Ground-state bootstrap of two coupled Kerr oscillators with two-photon driving

Bosonic modes a and b have, with no cut-off on the number of quanta,
  H = a†²a² − 3a†a + 0.5(a†² + a²) + 2b†²b² − b†b + 0.25(b†² + b²) + 0.5(a†b†a + a†ab) + 0.25(a†²b + b†a²).
Bound its lowest eigenvalue E₀ on both sides.

Bounds, including derived ones, are rounded outwards (lower ones down, upper ones up). Widths and growth factors come from the printed numbers.

Means are taken in a ground state, averaged over a → −a and complex conjugation, so they are real. The equations of motion are
  [a, H] = 2a†a² + 0.5a†b + 0.5b†a + 0.5ab + a† − 3a
  [b, H] = 4b†b² + 0.5a†a + 0.25a² + 0.5b† − b
Stationarity, ⟨[O, H]⟩ = 0, gives
  O = b: 4⟨b†b²⟩ + 0.25⟨a²⟩ + 0.5⟨a†a⟩ − 0.5⟨b⟩ = 0
  O = a²: 4⟨a†a³⟩ + ⟨a²b⟩ + ⟨b†a²⟩ + ⟨a†ab⟩ − 4⟨a²⟩ + 2⟨a†a⟩ + 0.5⟨b⟩ + 1 = 0
  O = b²: 8⟨b†b³⟩ + 0.5⟨a²b⟩ + ⟨a†ab⟩ + 2⟨b²⟩ + ⟨b†b⟩ + 0.5 = 0
  O = a†ab: 4⟨a†b†ab²⟩ + 0.25⟨a†a³⟩ + 0.5⟨a†²a²⟩ − 0.5⟨b†a²b⟩ + 0.5⟨b†²a²⟩ − ⟨a²b⟩ + ⟨b†a²⟩ − 0.5⟨a†ab⟩ + 0.5⟨a†a⟩ = 0
  O = b†a²: 4⟨a†b†a³⟩ − 4⟨b†²a²b⟩ − 0.5⟨a†a³⟩ − 0.25⟨a†²a²⟩ + ⟨b†a²b⟩ + ⟨b†²a²⟩ + ⟨a†b†ab⟩ − 0.5⟨a²b⟩ − 3⟨b†a²⟩ + 2⟨a†ab⟩ + 0.5⟨b†b⟩ + ⟨b⟩ = 0
No operator lowers the ground energy, so ⟨O†[H, O]⟩ ≥ 0:
  O = a: −2⟨a†²a²⟩ − 0.5⟨b†a²⟩ − ⟨a†ab⟩ − ⟨a²⟩ + 3⟨a†a⟩ ≥ 0
  O = a†: 2⟨a†²a²⟩ + 0.5⟨b†a²⟩ + ⟨a†ab⟩ + ⟨a²⟩ + ⟨a†a⟩ + ⟨b⟩ − 3 ≥ 0
  O = b: −4⟨b†²b²⟩ − 0.25⟨b†a²⟩ − 0.5⟨a†ab⟩ − 0.5⟨b²⟩ + ⟨b†b⟩ ≥ 0
  O = b†: 4⟨b†²b²⟩ + 0.25⟨b†a²⟩ + 0.5⟨a†ab⟩ + 0.5⟨b²⟩ + 7⟨b†b⟩ − 1 ≥ 0
  O = a†a: −⟨b†a²⟩ − 2⟨a²⟩ ≥ 0
  O = a†b: 2⟨a†²b†a²b⟩ − 4⟨a†b†²ab²⟩ − 0.25⟨a†b†a³⟩ − 0.5⟨a†²a²b⟩ + 0.5⟨b†²a²b⟩ + ⟨a†b†ab²⟩ + ⟨b†a²b⟩ − 0.5⟨a†ab²⟩ + 2⟨a†b†ab⟩ − 4⟨b†²b²⟩ − 0.25⟨b†a²⟩ − ⟨a†ab⟩ + ⟨b†b²⟩ − 0.5⟨b²⟩ − 2⟨b†b⟩ ≥ 0

For a short certificate, H equals −8.2 + v†Gv, where the positive pivots of G's Gaussian elimination show that it is a sum of squares:
  v = (a², b†b, a†a, b, b†, 1), G = [0.207, 0, 0, 0.25, 0, 0.5; 0, 2, 0, −0.199, 0.199, −1.97; 0, 0, 0.793, 0.303, 0.197, −1.8965; 0.25, −0.199, 0.303, 0.738, 0.25, 0.314; 0, 0.199, 0.197, 0.25, 0.202, −0.513; 0.5, −1.97, −1.8965, 0.314, −0.513, 7.998], pivots ≈ 0.21, 2.0, 0.79, 0.30, 0.0073, 0.12
So E₀ ≥ −8.2.

By themselves, squares O†O with O above degree 2 add nothing, since their leading terms can't cancel. They count in the rows that impose both ⟨O†O⟩ ≥ 0 and ⟨O†[H, O]⟩ ≥ 0. The table has the least and greatest ⟨H⟩ that the constraints allow, for all O up to a degree, from exactly checked semidefinite duals. The width between them is relative to 1.91, the best upper bound's gain over the best coherent state, whose energy is about −4.614.

constraints | free moments | lower | upper | width | seconds
squares only | 21 | −7.16 | none | — | 0.04
both, degree 2 | 32 | −7.16 | −1.65 | 2.9 | 0.1
both, degree 3 | 70 | −6.65 | −5.26 | 0.73 | 0.6
both, degree 4 | 128 | −6.5297 | −6.29 | 0.13 | 5
both, degree 5 | 210 | −6.52362095 | −6.52362075 | 1.0×10⁻⁷ | 71

A trial state with 30 oscillator states a mode gives E₀ ≤ −6.52362094. With constraints left out at degree 4, each bound's distance from the opposite end of the best interval, [−6.52362095, −6.52362094], grows by the factor in brackets:

restriction | lower | upper
O above degree 2 only annihilates | −6.77 (×41) | −2.17 (×19)
O above degree 2 has at most one creation operator | −6.63 (×17) | −4.55 (×8.4)
no O above degree 2 mixes modes | −6.66 (×22) | −5.23 (×5.5)
⟨O†[H, O]⟩ ≥ 0 only to degree 3, stationarity kept | −6.538 (×2.4) | −6.10 (×1.8)
⟨O†O⟩ only to degree 3 | −6.623 (×16) | −6.04 (×2.1)

With ⟨H⟩ at most the trial state's energy, the constraints bound other means, beside uncertified values.

mean of | certified at degree 4 | an optimum with squares only
a†a | [2.30, 2.42] | 2.56
b†b | [0.9307, 0.9363] | 1.03
a†²a² | [3.63, 4.06] | 4.36
a†² + a² | [−2.883, −2.817] | −2.50
a†b†ab | [2.21, 2.33] | 2.69

The best coherent state, rounded to a = 0.2 + 1.4i and b = −0.4 − 0.5i, gives E₀ ≤ −4.594. On the Fock states |2, 0⟩, |2, 1⟩, |2, 2⟩, |4, 1⟩, |4, 2⟩,
  H = [−4, 1, 0.25√2, 0, 0; 1, −5, √2, √3, 0; 0.25√2, √2, −2, 0.5√6, √3; 0, √3, 0.5√6, −1, 2√2; 0, 0, √3, 2√2, 2],
and the vector (−0.38, 1, −0.26, −0.35, 0.17) gives E₀ ≤ −6.36. The ratio ⟨a†²a²⟩/⟨a†a⟩² is in [0.61, 0.77], so the number distribution is narrower than Poisson's.